Ground-state bootstrap of four planar rotors with gear-like coupling

The angles φⱼ have period 2π, and nⱼ = −i ∂/∂φⱼ has no cut-off. H = n₁² + n₂² + 0.5n₃² + 0.5n₄² + V, with
  V = −3 cos(φ₁ + φ₂) − 3 cos(φ₂ + φ₄) − 3 cos(2φ₁ + φ₄) − 3 cos(2φ₂ + φ₃).
Bound the ground energy E₀ on both sides.

Bounds are rounded outwards (lower ones down, upper ones up). Gaps and growth factors come from the printed numbers.

The ground state is invariant under (φ₁, φ₂, φ₃, φ₄) → (−φ₁, −φ₂, −φ₃, −φ₄). For an angle θ, write i[H, θ] = 2κm with [θ, m] = i, and V′ = i[m, V]. The stationarity of m sin tθ is the recursion 2κt⟨m cos tθ m⟩ = ⟨V′ sin tθ⟩ − ½κt³⟨cos tθ⟩. For instance, at t = 1:
  θ = 2φ₁ + φ₄: κ = 4.5, m = (4n₁ + n₄)/9, V′ = (4 sin(φ₁ + φ₂) + sin(φ₂ + φ₄) + 9 sin(2φ₁ + φ₄))/3
    ⟨m cos θ m⟩ = (18 − 27⟨cos(2φ₁ + φ₄)⟩ + 2⟨cos(2φ₁ − φ₂)⟩ + 8⟨cos(φ₁ − φ₂ + φ₄)⟩ − 8⟨cos(3φ₁ + φ₂ + φ₄)⟩ − 2⟨cos(2φ₁ + φ₂ + 2φ₄)⟩ − 18⟨cos(4φ₁ + 2φ₄)⟩)/108
  θ = φ₁ + φ₂: κ = 2, m = 0.5n₁ + 0.5n₂, V′ = 3 sin(φ₁ + φ₂) + 1.5 sin(φ₂ + φ₄) + 3 sin(2φ₁ + φ₄) + 3 sin(2φ₂ + φ₃)
    ⟨m cos θ m⟩ = (6 − 4⟨cos(φ₁ + φ₂)⟩ + 3⟨cos(φ₁ − φ₄)⟩ + 6⟨cos(φ₁ − φ₂ + φ₄)⟩ + 6⟨cos(φ₁ − φ₂ − φ₃)⟩ − 6⟨cos(2φ₁ + 2φ₂)⟩ − 3⟨cos(φ₁ + 2φ₂ + φ₄)⟩ − 6⟨cos(3φ₁ + φ₂ + φ₄)⟩ − 6⟨cos(φ₁ + 3φ₂ + φ₃)⟩)/16

For a real periodic F, H is the local energy ε = (H exp F)/exp F plus a positive form in the operators ∂ⱼ − ∂ⱼF. Take
  F = 0.3 cos(φ₁ + φ₂) + 0.6 cos(φ₂ + φ₄) + 0.4 cos(2φ₁ + φ₄) + 0.4 cos(2φ₂ + φ₃)
  ∂₁F = −0.3 sin(φ₁ + φ₂) − 0.8 sin(2φ₁ + φ₄)
  ∂₂F = −0.3 sin(φ₁ + φ₂) − 0.6 sin(φ₂ + φ₄) − 0.8 sin(2φ₂ + φ₃)
  ∂₃F = −0.4 sin(2φ₂ + φ₃)
  ∂₄F = −0.6 sin(φ₂ + φ₄) − 0.4 sin(2φ₁ + φ₄)
  ε = −1.08 − 2.4 cos(φ₁ + φ₂) − 0.18 cos(φ₁ − φ₄) − 2.1 cos(φ₂ + φ₄) − 1.2 cos(2φ₁ + φ₄) − 0.12 cos(2φ₁ − φ₂) − 0.24 cos(φ₁ − φ₂ + φ₄) − 0.24 cos(φ₁ − φ₂ − φ₃) − 1.2 cos(2φ₂ + φ₃) − 0.48 cos(φ₂ + φ₃ − φ₄) + 0.09 cos(2φ₁ + 2φ₂) + 0.18 cos(φ₁ + 2φ₂ + φ₄) + 0.27 cos(2φ₂ + 2φ₄) + 0.24 cos(3φ₁ + φ₂ + φ₄) + 0.12 cos(2φ₁ + φ₂ + 2φ₄) + 0.24 cos(φ₁ + 3φ₂ + φ₃) + 0.48 cos(3φ₂ + φ₃ + φ₄) + 0.36 cos(4φ₁ + 2φ₄) + 0.36 cos(4φ₂ + 2φ₃)
A sum of squares proves ε ≥ −7.5, so E₀ ≥ −7.5.

At level L, an operator O combines products of up to L of V's exponentials, and of up to L − 1 with one nⱼ. Every state has ⟨O†O⟩ ≥ 0, and the ground state is stationary and has ⟨O†[H, O]⟩ ≥ 0 too. The least and greatest ⟨H⟩ that they allow bound E₀, by exactly checked semidefinite duals. The gap is from the lower bound to the best trial energy, relative to the energy gained from V, −E₀ ≈ 5.42.

L | operators | lower, from ⟨O†O⟩ alone | lower | upper | gap | seconds
1 | 13 | −6.41 | −6.13 | none | 0.13 | 0.1
2 | 77 | −5.55 | −5.486 | 7.16 | 0.011 | 32

Trial states give E₀ ≤ −5.00 (a product state) and E₀ ≤ −5.424 (all |nⱼ| ≤ 9). With constraints left out at level 2:

restriction | lower | distance from the best trial energy grows by
no exponential multiplies an nⱼ | −5.65 | ×3.6
only multiples of one term's angle | −5.519 | ×1.5
no product of two exponentials | −5.58 | ×2.5

The constraints bound other means too. The last two columns are uncertified.

mean of | certified at level 2, with ⟨H⟩ ≤ the trial energy | an optimum of ⟨O†O⟩ ≥ 0 at level 1 | product state
cos(φ₁ + φ₂) | [0.739, 0.791] | 0.78 | 0.80
cos(2φ₁ + φ₄) | [0.531, 0.614] | 0.62 | 0.55
cos(2φ₂ + φ₃) | [0.566, 0.632] | 0.64 | 0.54
cos(φ₂ + φ₄) | [0.753, 0.797] | 0.79 | 0.79

Second-order perturbation theory gives −7.25, which is provably too low. The harmonic approximation min V + ½Σω, with min V ≈ −12 and ω ≈ 0.86, 1.81, 5.31, 6.54, gives −4.74, which is provably too high.